Anisotropic Rabi model: lowest level of a sector

A doublet (σz = ±1, σ₊ = σ₋† = |↑⟩⟨↓|) couples to an untruncated oscillator a. In units of a's quantum,
H = a†a + 2.5σz + 0.6(aσ₊ + a†σ₋) + (a†σ₊ + aσ₋).
Enclose the lowest energy E among the states that H connects to |0,↓⟩ (no quanta).

Bounds are rounded outwards (lower ones down, upper ones up). Gaps, misses and percentage errors come from the printed numbers.

aσ₊ annihilates |0,↓⟩, and a†σ₊ and a†σ₋ alternately generate |0,↓⟩, |1,↑⟩, |2,↓⟩, |3,↑⟩, |4,↓⟩, …. In this chain d(n) = ⟨n|H|n⟩ and β(n) = ⟨n−1|H|n⟩², counting sites from 0.
|2j,↓⟩: d(2j) = 2j − 2.5, β(2j) = 0.36(2j).
|2j+1,↑⟩: d(2j+1) = (2j+1) + 2.5 = 2j + 3.5, β(2j+1) = 2j+1.
Thus d = −2.5, 3.5, −0.5, 5.5, 1.5, 7.5, 3.5, 9.5, … and β = 0, 1, 0.72, 3, 1.44, 5, 2.16, 7, ….

For any weight q > 0, a link can lower the energy by at most qψ(n)² + (β/q)ψ(n−1)², by a completed square. So H ≥ diag R, with R(n) = d(n) − q(n) − β(n+1)/q(n+1) and q(0) = 0. The weights q(2j) = 2j and q(2j+1) = 2j+1 give
R(2j) = 2j − 2.5 − 2j − 1 = −3.5,
R(2j+1) = 2j + 3.5 − (2j+1) − 0.36 = 2.14.
So R = −3.5, 2.14, −3.5, 2.14, −3.5, … and E ≥ R(0) = −3.5.

Now keep sites 0 to 3 exact. For the tail, q(2j) = 0.4(2j) and q(2j+1) = 0.8(2j+1) give
R(2j) = 2j − 2.5 − 0.4(2j) − 1.25 = 1.2j − 3.75,
R(2j+1) = 2j + 3.5 − 0.8(2j+1) − 0.9 = 0.4j + 1.8.
Beyond site 3, R(n) ≥ R(4) = −1.35 ≥ x = −2.6736, so there the pivots of H − x, eliminated inwards by p(n) = d(n) − x − β(n+1)/p(n+1), are at least q(n). From q(4) = 1.6, rounding down:
p(3): 8.1736 − 1.44/1.6 → 7.2736
p(2): 2.1736 − 3/7.2736 → 1.7611
p(1): 6.1736 − 0.72/1.7611 → 5.7647
p(0): 0.1736 − 1/5.7647 → 0.0001
All are positive, so E ≥ −2.6736. The state ψ = (100, −17, 8, −2) has Σψ² = 10357 and Σdψ² = −25000 + 1011.5 − 32 + 22 = −23998.5, and the links subtract 2(1700√1 + 136√0.72 + 16√3) ≥ 3686.2, so ⟨H⟩ ≤ (−23998.5 − 3686.2)/10357 ≤ −2.673.

The coupling lowers the level by S = d(0) − E ≈ 0.173. Each row is a separate certificate, whose pivots keep more digits than the worked ones.
last site kept | lower (pivots) | upper (chain cut there) | gap/S | time
1 | −2.690 | −2.662 | 0.16 | 7 ms
2 | −2.685 | −2.671 | 0.081 | 4 ms
3 | −2.67348 | −2.67317 | 0.0018 | 3 ms
4 | −2.673327 | −2.673278 | 2.8e-4 | 3 ms
6 | −2.67329408 | −2.67329391 | 9.8e-7 | 3 ms
7 | −2.6732939883 | −2.6732939824 | 3.4e-8 | 3 ms

The bound −3.5 misses by 478% of S, of which 20% is ⟨R⟩ − R(0) and 80% the dropped squares. Uncertified, ⟨a†a⟩ ≈ 0.0431 and ⟨σz⟩ ≈ −0.941.

Second-order perturbation theory about site 0 gives −2.5 − 1/6 ≈ −2.666667, which is too high by 3.8% of S. Fourth order adds (1/6²)(1/6 − 0.72/2) ≈ −0.005370, and the sum, −2.672037, is too high by 0.73% of S. Without the odd links (rotating-wave approximation) the lowest level is the unpaired |0,↓⟩, at −2.5, which is too high by 100% of S.

With the couplings scaled by λ, new round weights, and the miss and S taken from each row's upper bound:
λ | bound from the least R | E | its miss/S
0.25 | −2.5625 | [−2.5105, −2.5104] | 501%
0.5 | −2.7500 | [−2.5421, −2.5420] | 495%
1.5 | −4.750 | [−2.921, −2.920] | 436%
2 | −6.500 | [−3.413, −3.412] | 339%
3 | −11.50 | [−6.10, −6.09] | 151%